Kerr modes with pair creation on a single bond

The a are boson annihilation operators, with no limit on the numbers n = a†a. Enclose the lowest eigenvalue E₀ of
  (a) H = 3a₁†²a₁² + 3a₂†²a₂² − (2a₁a₂ + 6a₁² + 6a₂² + h.c.)
  (b) H = a₁†a₁ + a₂†a₂ + a₁†²a₁² + a₂†²a₂² − (6a₁a₂ + 4a₁² + 4a₂² + h.c.)
  (c) H = a₁†a₁ + a₂†a₂ + a₁†²a₁² + a₂†²a₂² − (3a₁a₂ + 4a₁² + 4a₂² + h.c.)
  (d) H = −8a₁†a₁ − 8a₂†a₂ + 2a₁†²a₁² + 2a₂†²a₂² − (3a₁a₂ + 4a₁² + 4a₂² + h.c.)

Bounds are rounded outwards (lower ones down, upper ones up). Percentages come from the rounded numbers as printed.

(a) With |A|² = A†A, put each term that changes the n's into a square:
  2|a₁ − a₂†|² = 2 + 2a₁†a₁ + 2a₂†a₂ − (2a₁a₂ + h.c.)
  (2/7)|−7 + 3a₁²|² = 14 + (18/7)a₁†²a₁² − (6a₁² + h.c.)
  (2/7)|−7 + 3a₂²|² = 14 + (18/7)a₂†²a₂² − (6a₂² + h.c.)
Since a†²a² = n(n − 1), what is left is −30 and a function of each whole number n:
  (3/7)n₁(n₁ − 1) − 2n₁ ≥ −24/7, at n₁ = 3
  (3/7)n₂(n₂ − 1) − 2n₂ ≥ −24/7, at n₂ = 3
The squares are nonnegative, so adding all this gives E₀ ≥ −258/7 ≥ −36.8572.

For an upper bound, take coherent states with α = (1.5, 1.5), which replace each a and a† by its α. Then ⟨H⟩ = 3·5.0625 + 3·5.0625 − 4·2.25 − 12·2.25 − 12·2.25 = −32.625.

Hence −36.8572 ≤ E₀ ≤ −32.625, a gap of 13% of the trial energy's depth below the vacuum (at 0).

(b) Take
  6|a₁ − a₂†|² = 6 + 6a₁†a₁ + 6a₂†a₂ − (6a₁a₂ + h.c.)
  (4/7)|−7 + a₁²|² = 28 + (4/7)a₁†²a₁² − (4a₁² + h.c.)
  (4/7)|−7 + a₂²|² = 28 + (4/7)a₂†²a₂² − (4a₂² + h.c.)
What is left is −62 and
  (3/7)n₁(n₁ − 1) − 5n₁ ≥ −120/7, at n₁ = 6
  (3/7)n₂(n₂ − 1) − 5n₂ ≥ −120/7, at n₂ = 6
So E₀ ≥ −674/7 ≥ −96.2858.

For an upper bound, take coherent states with α = (2.5, 2.5). Then ⟨H⟩ = 6.25 + 6.25 + 39.0625 + 39.0625 − 12·6.25 − 8·6.25 − 8·6.25 = −84.375.

Hence −96.2858 ≤ E₀ ≤ −84.375, a gap of 14% of the trial energy's depth below the vacuum (at 0). Numerically (uncertified) E₀ ≈ −85.7164, so the lower bound has 89% of the slack.

(c) Take
  3|a₁ − a₂†|² = 3 + 3a₁†a₁ + 3a₂†a₂ − (3a₁a₂ + h.c.)
  (4/5)|−5 + a₁²|² = 20 + (4/5)a₁†²a₁² − (4a₁² + h.c.)
  (4/5)|−5 + a₂²|² = 20 + (4/5)a₂†²a₂² − (4a₂² + h.c.)
What is left is −43 and
  (1/5)n₁(n₁ − 1) − 2n₁ ≥ −6, at n₁ = 5
  (1/5)n₂(n₂ − 1) − 2n₂ ≥ −6, at n₂ = 5
So E₀ ≥ −55.

For an upper bound, take coherent states with α = (2.2, 2.2). Then ⟨H⟩ = 4.84 + 4.84 + 23.4256 + 23.4256 − 6·4.84 − 8·4.84 − 8·4.84 = −49.9488.

Hence −55 ≤ E₀ ≤ −49.9488, a gap of 10% of the trial energy's depth below the vacuum (at 0). Numerically E₀ ≈ −50.3272, so the lower bound has 93% of the slack.

(d) Take
  3|a₁ − a₂†|² = 3 + 3a₁†a₁ + 3a₂†a₂ − (3a₁a₂ + h.c.)
  (4/5)|−5 + a₁²|² = 20 + (4/5)a₁†²a₁² − (4a₁² + h.c.)
  (4/5)|−5 + a₂²|² = 20 + (4/5)a₂†²a₂² − (4a₂² + h.c.)
What is left is −43 and
  (6/5)n₁(n₁ − 1) − 11n₁ ≥ −31, at n₁ = 5
  (6/5)n₂(n₂ − 1) − 11n₂ ≥ −31, at n₂ = 5
So E₀ ≥ −105.

For an upper bound, take coherent states with α = (2.2, 2.2). Then ⟨H⟩ = −8·4.84 − 8·4.84 + 2·23.4256 + 2·23.4256 − 6·4.84 − 8·4.84 − 8·4.84 = −90.2176.

Hence −105 ≤ E₀ ≤ −90.2176, a gap of 16% of the trial energy's depth below the vacuum (at 0). Numerically E₀ ≈ −92.7352, so the lower bound has 83% of the slack.